Onsager's bound for 38 line charges in a quartic trap

38 classical line charges (or point vortices) move in a plane, each of charge q = 1. A pair at distance r has the energy −qq′ ln r, and the trap gives each particle ρ⁴/4 + 2ρ²/2, where ρ is its distance from the centre. Enclose the lowest energy E₀.

Bounds are rounded outwards (lower ones down, upper ones up). Gaps come from the printed bounds.

Onsager's idea is to smear each charge over a disc of radius a. By Newton's theorem that can only lower the repulsions, and it adds the self-energy q²(1/8 − ½ ln a). The result is a charged fluid, whose energy is convex in its density, so it can't lie below the fluid's equilibrium.

Averaging over the disc takes ρ² to ρ² + (1/2)a² and ρ⁴ to ρ⁴ + 2a²ρ² + (1/3)a⁴. With a = 0.34 (the best in a scan by steps of 0.01), a disc in the well W = ρ⁴/4 + 1.8844ρ²/2 thus has the true trap energy plus 0.0555728. In equilibrium Gauss's law puts the charge y = ρW′ = ρ⁴ + 1.8844ρ² within ρ, so the fluid runs from ρ = 0 to R = 2.30083, where y = 38. Its energy ∫ (−y ln ρ + W) dy is the rise of 0.1875ρ⁸ + 1.09923ρ⁶ + 1.33161ρ⁴ between them, less 722 ln R, which is −253.9692 with the unrounded edges and coefficients. Correcting 38 trap energies, and removing 38 self-energies of 0.664405, gives E₀ ≥ −281.329. These other radii do worse:
a | coefficient of ρ²/2 | outer edge | self-energy | lower bound
0.04 | 1.9984 | 2.29 | 1.7344 | −312.82
0.14 | 1.9804 | 2.292 | 1.1081 | −290.47
0.24 | 1.9424 | 2.295 | 0.8386 | −283.29
0.44 | 1.8064 | 2.308 | 0.5355 | −282.67
0.54 | 1.7084 | 2.317 | 0.4331 | −286.57
0.74 | 1.4524 | 2.341 | 0.2756 | −300.69
In every row, the inner edge is 0.

The best of 300 numerical descents gives −281.329 ≤ E₀ ≤ −280.456. Its particles lie at these ρ:
fluid | crystal | 2a | median distance to the nearest particle
0.00–2.30 | 3 at 0.67–0.68, 12 at 1.37–1.51, 23 at 2.03–2.08 | 0.68 | 0.56

Overlapping discs account for 8.3% of the gap (uncertified, from unrounded values): 38 pairs within 0.68, the closest at 0.54. The rest is the smeared crystal's energy above the fluid's. Relative to Σq² = 38, the gap is 2.3%.